Contact forces on a line: energy bounds for AAB, AAC and AABC with masses 3 : 1 : 1

Particles on a continuous line, at zero total momentum, have H = Σpᵢ²/2mᵢ − Σgᵢⱼ δ(xᵢ − xⱼ), with ħ = 1, masses m_A = 3, m_B = 1 and m_C = 1, and couplings g_AA = 1, g_AB = 1, g_AC = 4 and g_BC = 2. Like particles are bosons. Bound the bottom E of the spectrum of AAB, AAC and AABC, and test its stability.

Bounds given as decimals are rounded outwards (lower ones down, upper ones up), and decimal values of ε down. Percentages come from the printed numbers.

Pairs. If the kinetic energy is shared out as Σaᵢⱼpᵢⱼ², with pᵢⱼ conjugate to xᵢ − xⱼ, each attractive pair contributes at least −g²/4a. With μ the reduced mass, the naive a = 1/[2μ(N − 1)], for N particles, drops the pairs' overall motion, and Hall and Post's a = (mᵢ + mⱼ)/(2μΣm) does not. Their optimized version also mixes spectators' momenta into each pᵢⱼ (particles are numbered alphabetically). Percentages are gaps to the best upper bound, relative to its size.
For AAB, the attractive pairs AA and AB get a = (1/6, 1/3) and E ≥ −3/2 + 2 × (−3/4) = −3 (52%), or a = (2/7, 8/21) and E ≥ −7/8 + 2 × (−21/32) = −35/16 (11%). Optimizing gained nothing, once the mixing was rounded to simple fractions.
For AAC, the attractive pairs AA and AC get a = (1/6, 1/3) and E ≥ −3/2 + 2 × (−12) = −51/2 (56%), or a = (2/7, 8/21) and E ≥ −7/8 + 2 × (−21/2) = −175/8 (34%). With p₁₂ = (p₁ − p₂)/2 and p₁₃ = (p₁ − p₃)/2 + (1/28)p₂, the shares can be a = (0.1200, 0.4946), rounded down, and E ≥ −18.26 (12%).
For AABC, the attractive pairs AA, AB, AC and BC get a = (1/9, 2/9, 2/9, 1/3) and E ≥ −9/4 + 2 × (−9/8) + 2 × (−18) − 3 = −87/2 (107%), or a = (1/4, 1/3, 1/3, 1/4) and E ≥ −1 + 2 × (−3/4) + 2 × (−12) − 4 = −61/2 (45%). With p₁₂ = (p₁ − p₂)/2, p₁₃ = (p₁ − p₃)/2 + (13/41)p₂ + (14/41)p₄, p₁₄ = (p₁ − p₄)/2 + (1/32)p₂ + (3/32)p₃ and p₃₄ = (p₃ − p₄)/2 − (25/88)(p₁ + p₂), the shares can be a = (0.1094, 0.1902, 0.4805, 0.3917), rounded down, and E ≥ −24.12 (15%).

Orderings. Cut space into the orderings of the particles, and split each contact's g into shares y and y′ for the two orderings that meet there. In one ordering, give the particles numbers u that step up by y from left to right. Completing the squares |∂ᵢΨ + 2mᵢuᵢΨ|², with Σmu shifted to 0, absorbs those shares and leaves the energy ε = −2[Σmu² − (Σmu)²/Σm], so E ≥ min ε. One choice is y = g/2. Another is Barta's, 2mᵢuᵢ = −∂ᵢ ln ψ for ψ = exp(−Σκᵢⱼ|xᵢ − xⱼ|) with κ = μg, and then ε is ψ's local energy. Mirror images are counted together.
For AAB, κ = 3/2 (AA) and 3/4 (AB).
ordering | ε for y = g/2 | 2mu from ψ | its ε
AAB | −12/7 | −9/4, 3/4, 3/2 | −33/16
ABA | −3 | −9/4, 0, 9/4 | −27/16
Halving is limited by ABA, where u = (0, 1/2, 1) and E ≥ −2[13/4 − (7/2)²/7] = −3 (52%). Barta's choice is limited by AAB, and gives E ≥ −33/16 (4.7%).
For AAC, κ = 3/2 (AA) and 3 (AC).
ordering | ε for y = g/2 | 2mu from ψ | its ε
AAC | −66/7 | −9/2, −3/2, 6 | −87/4
ACA | −48 | −9/2, 0, 9/2 | −27/4
Halving is limited by ACA, where u = (0, 2, 4) and E ≥ −2[52 − 14²/7] = −48 (194%). Barta's choice is limited by AAC, and gives E ≥ −87/4 (33%).
For AABC, κ = 3/2 (AA), 3/4 (AB), 3 (AC) and 1 (BC).
ordering | ε for y = g/2 | 2mu from ψ | its ε
AABC | −103/16 | −21/4, −9/4, 1/2, 7 | −481/16
AACB | −391/16 | −21/4, −9/4, 5, 5/2 | −337/16
ABAC | −223/16 | −21/4, −1, −3/4, 7 | −475/16
ABCA | −631/16 | −21/4, −1, 1, 21/4 | −163/16
ACAB | −943/16 | −21/4, −1, 15/4, 5/2 | −169/16
BAAC | −183/16 | −5/2, −15/4, −3/4, 7 | −481/16
Halving is limited by ACAB, where u = (0, 2, 4, 9/2) and E ≥ −2[289/4 − (37/2)²/8] = −943/16 (181%). Barta's choice is limited by AABC, and gives E ≥ −481/16 (43%).

Best shares. Maximizing min ε, with y + y′ ≥ g at each contact, is a convex problem, whose solution is rounded here. The last column compares its multipliers with the orderings' probabilities in the best one-term trial state, each rounded so that they add up to 1. For AAB:
ordering | y | ε | probability
AAB | 0.5, 0.595 | −1.975 | 0.771 / 0.754
ABA | 0.405, 0.405 | −1.969 | 0.229 / 0.246
So E ≥ −1.975, and with six decimals in y, E ≥ −1.9728 (0.11%, 0.05 s).
For AAC:
ordering | y | ε | probability
AAC | 0.5, 2.81 | −16.81 | 0.730 / 0.658
ACA | 1.19, 1.19 | −17.00 | 0.270 / 0.342
So E ≥ −17.00, and with six decimals in y, E ≥ −16.86 (3.2%, 0.01 s).
For AABC:
ordering | y | ε | probability
AABC | 0.5, 0.47, 2.75 | −21.48 | 0.117 / 0.100
AACB | 0.5, 2.72, −0.75 | −21.52 | 0.218 / 0.221
ABAC | 0.39, 0.53, 2.82 | −21.49 | 0.120 / 0.106
ABCA | 0.41, 1, 1.18 | −21.57 | 0.083 / 0.105
ACAB | 1.03, 1.28, 0.59 | −21.48 | 0.193 / 0.234
BAAC | 0.61, 0.5, 2.97 | −21.58 | 0.269 / 0.234
So E ≥ −21.58, and with six decimals in y, E ≥ −21.52 (2.6%, 0.03 s).

Upper bounds. The state exp(−Σ c × gap between neighbours) is continuous if each rate c depends only on the two groups that the gap separates, and an ordering then has weight Π1/c, as does its mirror image.
For AAB, ψ has c = 9/4 (A|AB) and 3/2 (B|AA), and the weighted mean of its ε gives E ≤ −63/32. Rates (2.3, 1.5) give −1.9694, and a sum of six such terms gives −1.9707 (0.07 s).
For AAC, ψ has c = 9/2 (A|AC) and 6 (C|AA), and the weighted mean of its ε gives E ≤ −63/4. Rates (5.3, 5.5) give −16.21, and a sum of six such terms gives −16.34 (0.3 s).
For AABC, ψ has c = 21/4 (A|ABC), 5/2 (B|AAC), 7 (C|AAB), 15/2 (AA|BC) and 25/4 (AB|AC), and the weighted mean of its ε gives E ≤ −20.20. Rates (6.2, 2.8, 6.2, 7.4, 7) give −20.80, and a sum of six such terms gives −20.97 (1.8 s).

Result. The same method bounds the fragments, whose energies are the break-up thresholds. For AAB, −1.9728 ≤ E ≤ −1.9707. The thresholds obey E(AA) ≥ −3/4 and E(AB) ≥ −3/8, so AAB is stable by at least 1.2. For AAC, −16.86 ≤ E ≤ −16.34. The thresholds obey E(AC) ≥ −6 and E(AA) ≥ −3/4, so AAC is stable by at least 10. For AABC, −21.52 ≤ E ≤ −20.97. The thresholds obey E(AAC) ≥ −16.86, E(ABC) ≥ −8.66, E(AC) + E(AB) ≥ −6.38 and E(AAB) ≥ −1.98, and the rest are no lower than the last, so AABC is stable by at least 4.1.